Contact forces on a line: energy bounds for AAB, AAC and AABC with masses 4 : 1 : 1

Particles on a continuous line, at zero total momentum, have H = Σpᵢ²/2mᵢ − Σgᵢⱼ δ(xᵢ − xⱼ), with ħ = 1, masses m_A = 4, m_B = 1 and m_C = 1, and couplings g_AA = 1, g_AB = 1, g_AC = 2 and g_BC = 2. Like particles are bosons. Bound the bottom E of the spectrum of AAB, AAC and AABC, and test its stability.

Bounds given as decimals are rounded outwards (lower ones down, upper ones up), and decimal values of ε down. Percentages come from the printed numbers.

Pairs. If the kinetic energy is shared out as Σaᵢⱼpᵢⱼ², with pᵢⱼ conjugate to xᵢ − xⱼ, each attractive pair contributes at least −g²/4a. With μ the reduced mass, the naive a = 1/[2μ(N − 1)], for N particles, drops the pairs' overall motion, and Hall and Post's a = (mᵢ + mⱼ)/(2μΣm) does not. Their optimized version also mixes spectators' momenta into each pᵢⱼ (particles are numbered alphabetically). Percentages are gaps to the best upper bound, relative to its size.
For AAB, the attractive pairs AA and AB get a = (1/8, 5/16) and E ≥ −2 + 2 × (−4/5) = −18/5 (54%), or a = (2/9, 25/72) and E ≥ −9/8 + 2 × (−18/25) ≥ −2.565 (9.8%). Optimizing gained nothing, once the mixing was rounded to simple fractions.
For AAC, the attractive pairs AA and AC get a = (1/8, 5/16) and E ≥ −2 + 2 × (−16/5) = −42/5 (46%), or a = (2/9, 25/72) and E ≥ −9/8 + 2 × (−72/25) ≥ −6.885 (20%). With p₁₂ = (p₁ − p₂)/2 and p₁₃ = (p₁ − p₃)/2 + (1/6)p₂, the shares can be a = (0.1600, 0.4050), rounded down, and E ≥ −6.501 (13%).
For AABC, the attractive pairs AA, AB, AC and BC get a = (1/12, 5/24, 5/24, 1/3) and E ≥ −3 + 2 × (−6/5) + 2 × (−24/5) − 3 = −18 (82%), or a = (1/5, 5/16, 5/16, 1/5) and E ≥ −5/4 + 2 × (−4/5) + 2 × (−16/5) − 5 = −57/4 (44%). With p₁₂ = (p₁ − p₂)/2, p₁₃ = (p₁ − p₃)/2 + (3/11)p₂ + (1/4)p₄, p₁₄ = (p₁ − p₄)/2 + (1/6)p₂ + (2/15)p₃ and p₃₄ = (p₃ − p₄)/2 − (7/52)(p₁ + p₂), the shares can be a = (0.14860, 0.21984, 0.35406, 0.46863), rounded down, and E ≥ −11.740 (19%).

Orderings. Cut space into the orderings of the particles, and split each contact's g into shares y and y′ for the two orderings that meet there. In one ordering, give the particles numbers u that step up by y from left to right. Completing the squares |∂ᵢΨ + 2mᵢuᵢΨ|², with Σmu shifted to 0, absorbs those shares and leaves the energy ε = −2[Σmu² − (Σmu)²/Σm], so E ≥ min ε. One choice is y = g/2. Another is Barta's, 2mᵢuᵢ = −∂ᵢ ln ψ for ψ = exp(−Σκᵢⱼ|xᵢ − xⱼ|) with κ = μg, and then ε is ψ's local energy. Mirror images are counted together.
For AAB, κ = 2 (AA) and 4/5 (AB).
ordering | ε for y = g/2 | 2mu from ψ | its ε
AAB | −2 | −14/5, 6/5, 8/5 | −61/25
ABA | −4 | −14/5, 0, 14/5 | −49/25
Halving is limited by ABA, where u = (0, 1/2, 1) and E ≥ −2[17/4 − (9/2)²/9] = −4 (71%). Barta's choice is limited by AAB, and gives E ≥ −61/25 (4.5%).
For AAC, κ = 2 (AA) and 8/5 (AC).
ordering | ε for y = g/2 | 2mu from ψ | its ε
AAC | −34/9 | −18/5, 2/5, 16/5 | −169/25
ACA | −16 | −18/5, 0, 18/5 | −81/25
Halving is limited by ACA, where u = (0, 1, 2) and E ≥ −2[17 − 9²/9] = −16 (178%). Barta's choice is limited by AAC, and gives E ≥ −169/25 (18%).
For AABC, κ = 2 (AA), 4/5 (AB), 8/5 (AC) and 1 (BC).
ordering | ε for y = g/2 | 2mu from ψ | its ε
AABC | −7 | −22/5, −2/5, 3/5, 21/5 | −286/25
AACB | −59/5 | −22/5, −2/5, 11/5, 13/5 | −206/25
ABAC | −161/20 | −22/5, −1, 6/5, 21/5 | −298/25
ABCA | −131/5 | −22/5, −1, 1, 22/5 | −146/25
ACAB | −401/20 | −22/5, −1, 14/5, 13/5 | −182/25
BAAC | −26/5 | −13/5, −14/5, 6/5, 21/5 | −334/25
Halving is limited by ABCA, where u = (0, 1/2, 3/2, 5/2) and E ≥ −2[55/2 − 12²/10] = −131/5 (165%). Barta's choice is limited by BAAC, and gives E ≥ −334/25 (35%).

Best shares. Maximizing min ε, with y + y′ ≥ g at each contact, is a convex problem, whose solution is rounded here. The last column compares its multipliers with the orderings' probabilities in the best one-term trial state shown below, each rounded so that they add up to 1. For AAB:
ordering | y | ε | probability
AAB | 0.5, 0.618 | −2.340 | 0.799 / 0.778
ABA | 0.382, 0.382 | −2.335 | 0.201 / 0.222
So E ≥ −2.340, and with six decimals in y, E ≥ −2.3385 (0.12%, 0.05 s).
For AAC:
ordering | y | ε | probability
AAC | 0.5, 1.4 | −5.840 | 0.767 / 0.722
ACA | 0.6, 0.6 | −5.760 | 0.233 / 0.278
So E ≥ −5.840, and with six decimals in y, E ≥ −5.822 (1.3%, <0.01 s).
For AABC:
ordering | y | ε | probability
AABC | 0.5, 0.38, 1.58 | −9.949 | 0.158 / 0.149
AACB | 0.5, 1.2, 0.42 | −9.995 | 0.199 / 0.210
ABAC | 0.18, 0.62, 1.6 | −10.024 | 0.133 / 0.128
ABCA | 0.09, 1, 0.4 | −9.958 | 0.078 / 0.099
ACAB | 0.4, 0.8, 0.91 | −10.057 | 0.163 / 0.181
BAAC | 0.82, 0.5, 1.6 | −10.014 | 0.269 / 0.233
So E ≥ −10.057, and with six decimals in y, E ≥ −10.004 (1.2%, 0.03 s).

Upper bounds. The state exp(−Σ c × gap between neighbours) is continuous if each rate c depends only on the two groups that the gap separates, and an ordering then has weight Π1/c, as does its mirror image.
For AAB, ψ has c = 14/5 (A|AB) and 8/5 (B|AA), and the weighted mean of its ε gives E ≤ −7/3. A sum of six such terms gives −2.3358 (0.1 s).
For AAC, ψ has c = 18/5 (A|AC) and 16/5 (C|AA), and the weighted mean of its ε gives E ≤ −369/65. Rates (3.9, 3) give −5.730, and a sum of six such terms gives −5.749 (0.1 s).
For AABC, ψ has c = 22/5 (A|ABC), 13/5 (B|AAC), 21/5 (C|AAB), 24/5 (AA|BC) and 27/5 (AB|AC), and the weighted mean of its ε gives E ≤ −9.715. Rates (4.9, 2.7, 3.8, 4.9, 5.7) give −9.837, and a sum of six such terms gives −9.888 (4.5 s).

Result. The same method bounds the fragments, whose energies are the break-up thresholds. For AAB, −2.3385 ≤ E ≤ −2.3358. The thresholds obey E(AA) ≥ −1 and E(AB) ≥ −2/5, so AAB is stable by at least 1.3. For AAC, −5.822 ≤ E ≤ −5.749. The thresholds obey E(AC) ≥ −8/5 and E(AA) ≥ −1, so AAC is stable by at least 4.1. For AABC, −10.004 ≤ E ≤ −9.888. The thresholds obey E(AAC) ≥ −5.822, E(ABC) ≥ −3.938, E(AAB) ≥ −2.339 and E(AC) + E(AB) ≥ −2.000, and the rest are no lower than the last, so AABC is stable by at least 4.0.